Gap at charge neutrality of a Dirac cone in a rectangular superlattice with plane group pg

In the infinite plane, H = σ·p + U + mσz with p = −i∇ and

U = 0.4 C₁ − 0.6 C₂
m = 0.1 − 0.3 C₃
C₁ = cos x
C₂ = sin x sin y
C₃ = sin 2x cos y

The coordinates are the phases of the reciprocal basis vectors b₁ and b₂, the second anticlockwise of the first, and energies are in units of ħ|b₁| times the cone's velocity. Reciprocal vectors G = (h, j) have integer entries, and |G|² = h² + 1.5j². Number the bands in order as …, −1, 1, …, continuing from the bare cones. Bound Δ = min E₁(k) − max E₋₁(k). Γ is the point k = 0.

Bounds, including those on ‖W‖ and |k| below, are rounded outwards (lower ones down, upper ones up). Percentages and bounds on Δ come from the printed numbers.

Subdivision bounds the two entries of W = U + mσz: −0.71 ≤ 0.1 + 0.4 C₁ − 0.6 C₂ − 0.3 C₃ ≤ 0.91 and −0.91 ≤ −0.1 + 0.4 C₁ − 0.6 C₂ + 0.3 C₃ ≤ 0.71. So ‖W‖ ≤ 0.91.

H has no lowest level, so a truncated matrix A gives no bound by itself. In the window |E| < 0.68, and for |k| ≤ 0.791, an omitted wave keeps a margin d = |G| − 0.791 − 0.91 − 0.68. If every d is positive, the omitted block of H − E has an inverse between ±1/d, even while W is being switched on. So by the Schur complement, with N states kept, bands −1 and 1 lie between levels N/2 and N/2 + 1 of A − R and the same levels of A + R, where R = Σ W|p⟩⟨p|W/d over the omitted states. A bound counts only if it falls inside the window. Where a coarse search puts the edges:

states | least d | E₋₁ at (0, 0), in A | certified | E₁ at (0, 0), in A | certified
18 | (√4 − 0.791) − 1.59 ≈ −0.38 | −0.0792 | no bound | 0.0792 | no bound
42 | (√9 − 0.791) − 1.59 ≈ 0.62 | −0.0771 | [−0.0797, −0.0746] | 0.0771 | [0.0746, 0.0797]
102 | (√22 − 0.791) − 1.59 ≈ 2.31 | −0.07711 | [−0.07713, −0.07709] | 0.07711 | [0.07709, 0.07713]

In A, E₋₁ is too low with 18 states, and E₁ is too high with 18 states. The lattice's symmetries, with the spin turned to match and time reversed for each reflection, leave 1/2 of the zone, a quadrilateral with corners X = (1/2, 0), X′ = (−1/2, 0), S = (1/2, 1/2) and S′ = (−1/2, 1/2).

k | bare cones | E₋₁ | E₁
(0, 0) | 0, 0 | [−0.078, −0.077] | [0.077, 0.078]
X | −0.50, 0.50 | [−0.443, −0.442] | [0.442, 0.443]
(0, 1/2) | −0.61, 0.61 | [−0.506, −0.505] | [0.505, 0.506]
S | −0.79, 0.79 | [−0.588, −0.587] | [0.587, 0.588]

A is affine in k. On a triangle, the top Ritz value of A + R in the centre's states up to band −1 is convex, and so greatest at a corner. Six triangles give E₋₁ ≤ −0.036, as the four worst cells each keep the better bound that the same test gave on a larger cell, from which they were cut:

corners | top Ritz value there | bound kept from a larger cell
(0, 0), X′, (−1/4, 1/8) | −0.021, −0.431, −0.256 | −0.036 on X, X′, (0, 1/4)
(0, 0), (−1/4, 1/8), (0, 1/4) | −0.032, −0.233, −0.219 | −0.036 on X, X′, (0, 1/4)
(0, 1/4), X′, S′ | −0.167, −0.334, −0.518 | –
(1/4, 1/8), (0, 0), (0, 1/4) | −0.238, −0.032, −0.219 | −0.036 on X, X′, (0, 1/4)
X, (0, 0), (1/4, 1/8) | −0.433, −0.022, −0.261 | −0.036 on X, X′, (0, 1/4)
X, S, S′ | −0.173, −0.516, −0.248 | –

For E₁, add to A − R a large multiple of the projector on the centre's states up to band −1. By its rank, the least eigenvalue is still at most the level that bounds E₁. That is concave, and so least at a corner. Six triangles give E₁ ≥ 0.034, as the four worst cells each keep the better bound that the same test gave on a larger cell, from which they were cut:

corners | least eigenvalue there | bound kept from a larger cell
(0, 0), X′, (−1/4, 1/8) | 0.022, 0.433, 0.261 | 0.034 on X, X′, (0, 1/4)
(0, 0), (−1/4, 1/8), (0, 1/4) | 0.032, 0.238, 0.219 | 0.034 on X, X′, (0, 1/4)
(0, 1/4), X′, S′ | 0.167, 0.342, 0.512 | –
(1/4, 1/8), (0, 0), (0, 1/4) | 0.233, 0.032, 0.219 | 0.034 on X, X′, (0, 1/4)
X, (0, 0), (1/4, 1/8) | 0.431, 0.021, 0.256 | 0.034 on X, X′, (0, 1/4)
X, S, S′ | 0.162, 0.524, 0.253 | –

Conversely, E₋₁ ≥ −0.077129 at Γ and E₁ ≤ 0.077129 there too, so Δ ≤ 0.154258. The slack is the distance to that, as a share of its size. Now bisect the worst cell repeatedly, each half keeping its parent's bound if that is better.

triangles | max E₋₁ ≤ | min E₁ ≥ | Δ ≥ | slack | time
6 + 6 | −0.036 | 0.034 | 0.070 | 55% | 0.2 s
24 + 24 | −0.068 | 0.068 | 0.136 | 12% | 0.95 s
100 + 100 | −0.077094 | 0.077094 | 0.154188 | 0.045% | 3.9 s

So 0.154188 ≤ Δ ≤ 0.154258. Discarding the cells whose bounds rule them out puts the maximum within 0.0092 of Γ and the minimum within 0.0092 of Γ, up to symmetry.